Young-diagram inequalities for an SU(3) strip with two sites, one triangle and one square per cell

For each n ∈ ℤ, the sites aₙ and bₙ have three states (colours), P swaps two sites, and

H = Σₙ [P(aₙ, bₙ) + P(aₙ, aₙ₊₁) + P(aₙ, aₙ₊₂) + P(bₙ, bₙ₊₁)].

Bound the ground-state energy per cell, e, in exact rationals.

Bounds and percentage ranges are rounded outwards (lower ends down, upper ends up), but values after ≈ are rounded to the nearest. The gap and percentages come from the printed bounds.

Averaged over n, let x = ⟨P(aₙ, bₙ)⟩, y = ⟨P(aₙ, aₙ₊₁)⟩, z = ⟨P(aₙ, aₙ₊₂)⟩ and u = ⟨P(bₙ, bₙ₊₁)⟩, so that e = x + y + z + u. A block here is two groups of sites, with one coupling inside each and one between them. The sum P(A) of all swaps in a group equals Σ(column − row) over the boxes of its Young diagram, which has at most three rows and is written by row lengths. The swaps across are P(A; B) = P(A ∪ B) − P(A) − P(B), and α⊗β → γ gives the diagrams of A, B and A ∪ B. A block's lowest level, averaged over its images under the lattice's symmetries, is a linear inequality on the means, and a linear program combines these.

Single bonds give x ≥ −1, y ≥ −1, z ≥ −1 and u ≥ −1, so e ≥ −1 − 1 − 1 − 1 = −4. Such blocks of three gain nothing in x, y, z and u alone.

Blocks of four sites:
- P(a₁, b₂; b₁, a₂) is least for [11]⊗[2] → [211], at −2 + 1 − 1 = −2, tied with [2]⊗[11] → [211] and [2]⊗[2] → [22], so 2x + y + u ≥ −2 (the last optimum had −4).
- P(a₁, b₃, a₅; a₃) is least for [21]⊗[1] → [211], at −2 − 0 = −2, so x + 2z ≥ −2 (was −3).
- P(b₁, a₂, b₃; b₂) is least for [21]⊗[1] → [211], at −2 − 0 = −2, so x + 2u ≥ −2 (was −3).
- P(a₁, a₄; a₂, a₃) is least for [11]⊗[2] → [211], at −2 + 1 − 1 = −2, tied with [2]⊗[11] → [211] and [2]⊗[2] → [22], so y + z ≥ −1 (was −2).
Then e = (1/4)(2x + y + u) + (1/8)(x + 2z) + (3/8)(x + 2u) + (3/4)(y + z) ≥ −1/2 − 1/4 − 3/4 − 3/4 = −9/4 = −2.25. An optimal point is x = −1/2, y = −1/4, z = −3/4, u = −3/4.

Blocks of five sites:
- P(a₁, a₂, b₃, a₅; a₃) is least for [22]⊗[1] → [221], at −2 − 0 = −2, tied with [31]⊗[1] → [311], so x + y + 2z ≥ −2 (was −9/4).
Then e = (1/5)(x + y + 2z) + (1/5)(2x + y + u) + (2/5)(x + 2u) + (3/5)(y + z) ≥ −2/5 − 2/5 − 4/5 − 3/5 = −11/5 = −2.2. An optimal point is x = −2/5, y = −2/5, z = −3/5, u = −4/5.

Blocks of six sites:
- P(a₁, a₂, b₃, a₄, a₅; a₃) is least for [32]⊗[1] → [321], at 0 − 2 = −2, tied with [41]⊗[1] → [411], so x + 2y + 2z ≥ −2 (was −12/5).
Then e = (1/2)(x + 2y + 2z) + (1/2)(x + 2u) ≥ −1 − 1 = −2. An optimal point is x = 0, y = −4/5, z = −1/5, u = −1.

Bring in the uncoupled p = ⟨P(aₙ, bₙ₊₁) + P(bₙ, aₙ₊₁)⟩/2, q = ⟨P(aₙ, bₙ₊₂) + P(bₙ, aₙ₊₂)⟩/2 and r = ⟨P(bₙ, bₙ₊₂)⟩, which must cancel in the end:
- 4P(a₁, b₁, a₂, a₃, b₃; b₂) + P(a₁, b₁, a₂, a₃, b₃) is least for [221]⊗[1] → [222], at 4(−3 + 2) + (−2) = −6, tied with [32]⊗[1] → [321], so 6x + 2y + z + 8u + 10p + 2q + r ≥ −6.
- 2P(b₁, a₃; a₁) − P(b₁, a₃) is least for [11]⊗[1] → [111], at 2(−3 + 1) − (−1) = −3, tied with [2]⊗[1] → [21], so 2x + 2z − q ≥ −3.
- 3P(b₁, a₂, b₃; b₂) − P(b₁, a₂, b₃) is least for [21]⊗[1] → [211], at 3(−2 − 0) − 0 = −6, tied with [3]⊗[1] → [31], so 3x + 6u − 2p − r ≥ −6.
- P(b₁, b₂, a₃, b₄, b₅; b₃) is least for [32]⊗[1] → [321], at 0 − 2 = −2, tied with [41]⊗[1] → [411], so x + 2u + 2r ≥ −2.
- −2P(b₁, b₂; a₃) + P(b₁, b₂) is least for [11]⊗[1] → [21], at −2(0 + 1) + (−1) = −3, tied with [2]⊗[1] → [3], so u − 2p − 2q ≥ −3.
- 2P(b₁, b₃; b₂) − P(b₁, b₃) is least for [11]⊗[1] → [111], at 2(−3 + 1) − (−1) = −3, tied with [2]⊗[1] → [21], so 4u − r ≥ −3.
Then e = (633/1330)(x + 2y + 2z) + (16/665)(6x + 2y + z + 8u + 10p + 2q + r) + (8/665)(2x + 2z − q) + (68/665)(3x + 6u − 2p − r) + (13/266)(x + 2u + 2r) + (12/665)(u − 2p − 2q) + (13/665)(4u − r) ≥ −633/665 − 96/665 − 24/665 − 408/665 − 13/133 − 36/665 − 39/665 = −1301/665 ≈ −1.9564. An optimal point is x = −52/133, y = −17/95, z = −416/665, u = −506/665, p = 29/190, q = 643/665, r = −29/665.

Bring in the uncoupled t = ⟨P(bₙ, bₙ₊₃)⟩, which must cancel in the end:
- 4P(b₁, a₂, a₃, b₄; b₂, b₃) + P(b₁, a₂, a₃, b₄) + 7P(b₂, b₃) is least for [211]⊗[11] → [222], at 4(−3 + 2 + 1) + (−2) + 7×(−1) = −9, tied with [22]⊗[2] → [222], [31]⊗[11] → [321] and [4]⊗[11] → [411], so 8x + y + 15u + 10p + 2q + 8r + t ≥ −9.
- −3P(b₁, a₂, b₂; b₄) + P(b₁, a₂, b₂) is least for [111]⊗[1] → [211], at −3(−2 + 3) + (−3) = −6, tied with [21]⊗[1] → [31] and [3]⊗[1] → [4], so x + u + p − 3q − 3r − 3t ≥ −6.
- P(b₁, a₃) is ±1, so q ≤ 1.
Then e = (173/355)(x + 2y + 2z) + (3/710)(6x + 2y + z + 8u + 10p + 2q + r) + (6/355)(8x + y + 15u + 10p + 2q + 8r + t) + (3/284)(2x + 2z − q) + (2/355)(x + u + p − 3q − 3r − 3t) + (77/710)(3x + 6u − 2p − r) + (1/71)(4u − r) − (21/1420)q ≥ −346/355 − 9/355 − 54/355 − 9/284 − 12/355 − 231/355 − 3/71 − 21/1420 = −1367/710 ≈ −1.9254. An optimal point is x = −824/1775, y = −412/1775, z = −951/1775, u = −2461/3550, p = 196/1775, q = 1, r = 403/1775, t = 301/710.

All two-group blocks of up to six among nine consecutive sites (ordered a₁, b₁, a₂, …), with 13 unknowns, give e ≥ −1.9188 from 10 inequalities, a separate certificate that is not printed. The uncoupled p, q, r and t were picked with hindsight, by trying subsets of the means in this program's certificate.

From above, take products of antisymmetrized blocks. A swap is −1 inside one, and between blocks its mean is the chance of equal colours. Periods of 1, 2, 3 and 4 cells were searched.
- Single sites, repeated every three cells: give colour 1 to a₁, b₃, colour 2 to b₁, a₂ and colour 3 to b₂, a₃. Then x = 0, y = 0, z = 0 and u = 0, so e ≤ 0.
- Pairs, repeated every three cells: antisymmetrize a₂a₃ in colours {1, 2} and b₂b₃ in colours {2, 3}; give colour 1 to b₁ and colour 3 to a₁. Then x = (0 + 2×1/4)/3 = 1/6, y = (2×0 − 1)/3 = −1/3, z = (2×0 + 1/2)/3 = 1/6 and u = (2×0 − 1)/3 = −1/3, so e ≤ −1/3 ≈ −0.3333.
- Up to three sites, repeated every three cells: antisymmetrize a₁a₂a₃ in a singlet and b₁b₂b₃ in a singlet. Then x = 1/3, y = (−2×1 + 1/3)/3 = −5/9, z = (−1 + 2×1/3)/3 = −1/9 and u = (−2×1 + 1/3)/3 = −5/9, so e ≤ −8/9 ≈ −0.8889.

Numerically, weighted clusters of 9 sites certify e ≥ −1.734 (1 s), and a matrix-product state of bond dimension 32 certifies e ≤ −1.344 (2 s). The gap between the rational bounds −1.9188 (from all two-group blocks) and −8/9 is 1.03, about 38% of the best upper bound's depth below the infinite-temperature energy of 4/3. By the numerical bounds, the rational lower bound's own error is 17 to 56% of that gap.

The matrix-product state has x = −0.136, y = −0.423, z = −0.194, u = −0.592, p = 0.433, q = 0.380, r = 0.101 and t = 0.526 (uncertified).

With coupling J on the u bonds, e = x + y + z + Ju. Leaving out the uncoupled pairs, the inequalities above give:

J | optimal x, y, z, u | e ≥
0 to 1/4 | −1, 0, −1/2, 0 | −3/2
1/4 to 1 | −2/3, 0, −2/3, −2/3 | −4/3 − (2/3)J
1 to 4 | 0, −4/5, −1/5, −1 | −1 − J